A trapped particle with a non-parabolic dispersion

(a) A particle on the line has the energy K + 4x², with ħ = 1 and K = p⁶ − 2p, where p is its momentum. Enclose its lowest level, written 4E₀.
(b) As in (a), with K = p⁶ − 4p.
(c) As in (a), with K = p⁶ − 16p.

Bounds are rounded outwards (lower ones down, upper ones up). Gaps and percentages come from the rounded numbers as printed.

(a) In momentum space the trap acts as the kinetic energy and K as the potential. Renaming p as x and dividing by 4 gives H = −d²/dx² + V. Here V = x⁶/4 − x/2.

For real W(x), integrating ‖ψ′ + Wψ‖² by parts gives H = A†A + U, with A = d/dx + W and U = V + W′ − W². As A†A ≥ 0, E₀ ≥ inf U, and a number lies under U if the difference can be written with no negative term.

With W = ax², U = x⁶/4 − a²x⁴ + (2a − 1/2)x, and inf U is largest near a = 0.250. For W = x²/4,
  W′ = x/2 and W² = x⁴/16
  U = x⁶/4 − x⁴/16
  U + 1/40 = x⁶/4 − x⁴/16 + 1/40 = (x² − 1/2)²(x²/4 + 1/16) + x⁴/8 + 3/320 ≥ 0
so E₀ ≥ −1/40 > −0.03.

With W = bx³ + ax, U = (1/4 − b²)x⁶ − 2abx⁴ + (3b − a²)x² − x/2 + a, and inf U is largest near a = 0.594 and b = 0.375. For W = x³/3 + 7x/12,
  W′ = x² + 7/12 and W² = x⁶/9 + 7x⁴/18 + 49x²/144
  U = 5x⁶/36 − 7x⁴/18 + 95x²/144 − x/2 + 7/12
  U − 19/40 = (x − 1/2)²[(x − 1)²[(5/36)(x + 3/2)² + 331/4608] + (13/512)(x + 25/39)²] + (125/7488)(x − 19/25)² ≥ 0
so E₀ ≥ 19/40 > 0.47.

Upper bound. The mean energy of any trial state is at least E₀. Take ψ = φ = e^(−2(x − 1/4)²/3), so that ψ′/φ = 1/3 − 4x/3. Averaging over the normalized φ², x is Gaussian with mean 1/4 and variance 3/8, so ⟨x⟩ = 1/4, ⟨x²⟩ = 7/16 and ⟨x⁶⟩ = 4951/4096. Then
  kinetic = ⟨16x²/9 − 8x/9 + 1/9⟩ = 7/9 − 2/9 + 1/9 = 2/3
  potential = ⟨x⁶/4 − x/2⟩ = 4951/16384 − 1/8 = 2903/16384
and E₀ ≤ 2/3 + 2903/16384 = 41477/49152 < 0.85.

So 0.47 ≤ E₀ ≤ 0.85, a gap of 35% of the zero-point energy (1.10). Numerically (uncertified) E₀ ≈ 0.762. On the same scale the lower bounds −0.03 and 0.47 miss it by 72% and 27%, and the upper by 8.0%.

(b) Here V = x⁶/4 − x.

With W = ax², U = x⁶/4 − a²x⁴ + (2a − 1)x, and inf U is largest near a = 0.500. For W = x²/2,
  W′ = x and W² = x⁴/4
  U = x⁶/4 − x⁴/4
  U + 1/27 = x⁶/4 − x⁴/4 + 1/27 = (x² − 2/3)²(x²/4 + 1/12) ≥ 0
so E₀ ≥ −1/27 > −0.038.

With W = bx³ + ax, U = (1/4 − b²)x⁶ − 2abx⁴ + (3b − a²)x² − x + a, and inf U is largest near a = 0.444 and b = 0.432. For W = 2x³/5 + 2x/5,
  W′ = 6x²/5 + 2/5 and W² = 4x⁶/25 + 8x⁴/25 + 4x²/25
  U = 9x⁶/100 − 8x⁴/25 + 26x²/25 − x + 2/5
  U − 77/675 = 9x⁶/100 − 8x⁴/25 + 26x²/25 − x + 193/675 = (x − 2/3)²[(x − 1)²[(9/100)(x + 5/3)² + 3/50] + 1/3] + 53x²/900 ≥ 0
so E₀ ≥ 77/675 > 0.114.

With W = kx³ + bx + a, U = (1/4 − k²)x⁶ − 2bkx⁴ − 2akx³ + (3k − b²)x² − (2ab + 1)x + b − a², and inf U is largest near a = −0.367, b = 0.743 and k = 0.337. For W = 13x³/40 + 3x/4 − 3/8,
  W′ = 39x²/40 + 3/4 and W² = 169x⁶/1600 + 39x⁴/80 − 39x³/160 + 9x²/16 − 9x/16 + 9/64
  U = 231x⁶/1600 − 39x⁴/80 + 39x³/160 + 33x²/80 − 7x/16 + 39/64
  U − 187/400 = (x − 1)²[(231/1600)(x² + x − 3/4)² + (57/3200)(x + 67/38)² + 2573/486400] + 7x²/400 ≥ 0
so E₀ ≥ 187/400 > 0.467.

Upper bound. Take ψ = φ = e^(−3(x − 1/3)²/4), so that ψ′/φ = 1/2 − 3x/2. Averaging over the normalized φ², x is Gaussian with mean 1/3 and variance 1/3, so ⟨x⟩ = 1/3, ⟨x²⟩ = 4/9 and ⟨x⁶⟩ = 856/729. Then
  kinetic = ⟨9x²/4 − 3x/2 + 1/4⟩ = 1 − 1/2 + 1/4 = 3/4
  potential = ⟨x⁶/4 − x⟩ = 214/729 − 1/3 = −29/729
and E₀ ≤ 3/4 − 29/729 = 2071/2916 < 0.711.

So 0.467 ≤ E₀ ≤ 0.711, a gap of 18% of the zero-point energy (1.39). Numerically (uncertified) E₀ ≈ 0.6240. On the same scale the lower bounds −0.038, 0.114 and 0.467 miss it by 48%, 37% and 11%, and the upper by 6.3%.

(c) Here V = x⁶/4 − 4x.

With W = ax³, U = (1/4 − a²)x⁶ + 3ax² − 4x, and inf U is largest near a = 0.497. For W = x³/2,
  W′ = 3x²/2 and W² = x⁶/4
  U = 3x²/2 − 4x
  U + 8/3 = 3x²/2 − 4x + 8/3 = (3/2)(x − 4/3)² ≥ 0
so E₀ ≥ −8/3 > −2.67.

With W = bx² + a, U = x⁶/4 − b²x⁴ − 2abx² + (2b − 4)x − a², and inf U is largest near a = −1.15 and b = 1.11. For W = 11x²/10 − 57/50,
  W′ = 11x/5 and W² = 121x⁴/100 − 627x²/250 + 3249/2500
  U = x⁶/4 − 121x⁴/100 + 627x²/250 − 9x/5 − 3249/2500
  U + 17/10 = (x − 2/5)²[(x − 7/5)²[(1/4)(x + 9/5)² + 61/1300] + (27/325)(x − 97/60)²] + (1/16)(x − 138/125)² + 1297/62500 ≥ 0
so E₀ ≥ −17/10 = −1.7.

Upper bound. Take ψ = φ = e^(−3(x − 1)²/2), so that ψ′/φ = 3 − 3x. Averaging over the normalized φ², x is Gaussian with mean 1 and variance 1/6, so ⟨x⟩ = 1, ⟨x²⟩ = 7/6 and ⟨x⁶⟩ = 347/72. Then
  kinetic = ⟨9x² − 18x + 9⟩ = 21/2 − 18 + 9 = 3/2
  potential = ⟨x⁶/4 − 4x⟩ = 347/288 − 4 = −805/288
and E₀ ≤ 3/2 − 805/288 = −373/288 < −1.29.

So −1.70 ≤ E₀ ≤ −1.29, a gap of 16% of the zero-point energy (2.61). Numerically (uncertified) E₀ ≈ −1.443. On the same scale the lower bounds −2.67 and −1.70 miss it by 47% and 9.8%, and the upper by 5.9%.